Lattice gas on a chain with the infinite-range repulsion 1296/r⁴, altered at short range

Each site of an infinite chain holds at most one classical particle, and every pair at distance r costs V(r) = 1296/r⁴, except that V(1) = 81 and V(2) = 1296. Bound the least energy per site, E₀, over all configurations of density θ = 3/11, 2/7, 4/7 or 5/8.

Bounds, including those on the terms of a sum, are rounded outwards (lower ones down, upper ones up). Gaps come from the printed bounds.

Number the particles along the chain. The distance from one to its k-th successor is an integer with mean k/θ. If a potential U is convex, Jensen's inequality says that it costs least when that distance takes only the two nearest integers. Summing over k gives Hubbard's lower bound.

Here V = 81, 1296, 16, 81/16, 2.0736, 1, … is not convex, as its second difference is −2495 at r = 2. The greatest convex U below V differs from it in U(2) = 97/2.

Another bound treats distances below R exactly, by a linear program over the frequencies of R-site windows. The positive tail can be dropped, or kept as a convex potential by extending it linearly inwards. For R = 3 the extension is 303/8 and 431/16 at r = 1 and 2, which leaves 345/8 and 20305/16 for the windows. Hubbard's bound on the convex part is then added to theirs.

At θ = 3/11, k = 1 to 3 cost at least (U(3) + 2U(4))/3 ≥ 8.7083, (2U(7) + U(8))/3 ≥ 0.4653 and U(11) ≥ 0.0885 per particle. Each further 3 in k adds 11 to the distances, and all those terms add at least 0.0540. The sum, times θ, gives E₀ ≥ 2.5407. Particles at ⌊k/θ⌋ repeat 10010001000 and have just these distances, at all of which U = V, so they are a ground state, and the same series, rounded up, gives E₀ ≤ 2.5408.

At θ = 2/7, k = 1 to 2 cost at least (U(3) + U(4))/2 ≥ 10.5312 and U(7) ≥ 0.5397 per particle. Each further 2 in k adds 7 to the distances, and all those terms add at least 0.1737. The sum, times θ, gives E₀ ≥ 3.2127. Particles at ⌊k/θ⌋ repeat 1001000 and have just these distances, at all of which U = V, so they are a ground state, and the same series, rounded up, gives E₀ ≤ 3.2128.

At θ = 4/7, k = 1 to 4 cost at least (U(1) + 3U(2))/4 = 56.625, (U(3) + U(4))/2 ≥ 10.531, (3U(5) + U(6))/4 ≥ 1.805 and U(7) ≥ 0.539 per particle. Each further 4 in k adds 7 to the distances, and all those terms add at least 0.503. The sum, times θ, gives E₀ ≥ 40.00. The most even pattern, 1101010 repeated, has E ≤ 574.65. Repeating 1101100 does better, with E ≤ 218.50. So Hubbard's bound leaves a gap of 82% of that energy. The table gives the lower bounds from windows, with their gaps.

R | tail dropped | tail kept
3 | 208.28 (4.7%) | 218.21 (0.13%)
6 | 217.60 (0.41%) | 218.49 (0.0046%)
8 | 218.20 (0.14%) | 218.49 (0.0046%)
10 | 218.32 (0.082%) | 218.49 (0.0046%)

So 218.49 ≤ E₀ ≤ 218.50, which meet to within rounding.

At θ = 5/8, k = 1 to 5 cost at least (2U(1) + 3U(2))/5 = 61.5, (4U(3) + U(4))/5 ≥ 13.812, (U(4) + 4U(5))/5 ≥ 2.671, (3U(6) + 2U(7))/5 ≥ 0.815 and U(8) ≥ 0.316 per particle. Each further 5 in k adds 8 to the distances, and all those terms add at least 0.396. The sum, times θ, gives E₀ ≥ 49.69. The most even pattern, 11011010 repeated, has E ≤ 517.51. Repeating 1101101101101100 does better, with E ≤ 361.84. So Hubbard's bound leaves a gap of 86%.

R | tail dropped | tail kept
3 | 349.31 (3.5%) | 361.57 (0.075%)
6 | 360.72 (0.31%) | 361.80 (0.011%)
8 | 361.46 (0.11%) | 361.82 (0.0055%)
10 | 361.63 (0.058%) | 361.82 (0.0055%)

So 361.82 ≤ E₀ ≤ 361.84.

The linear programs took 0.4 s.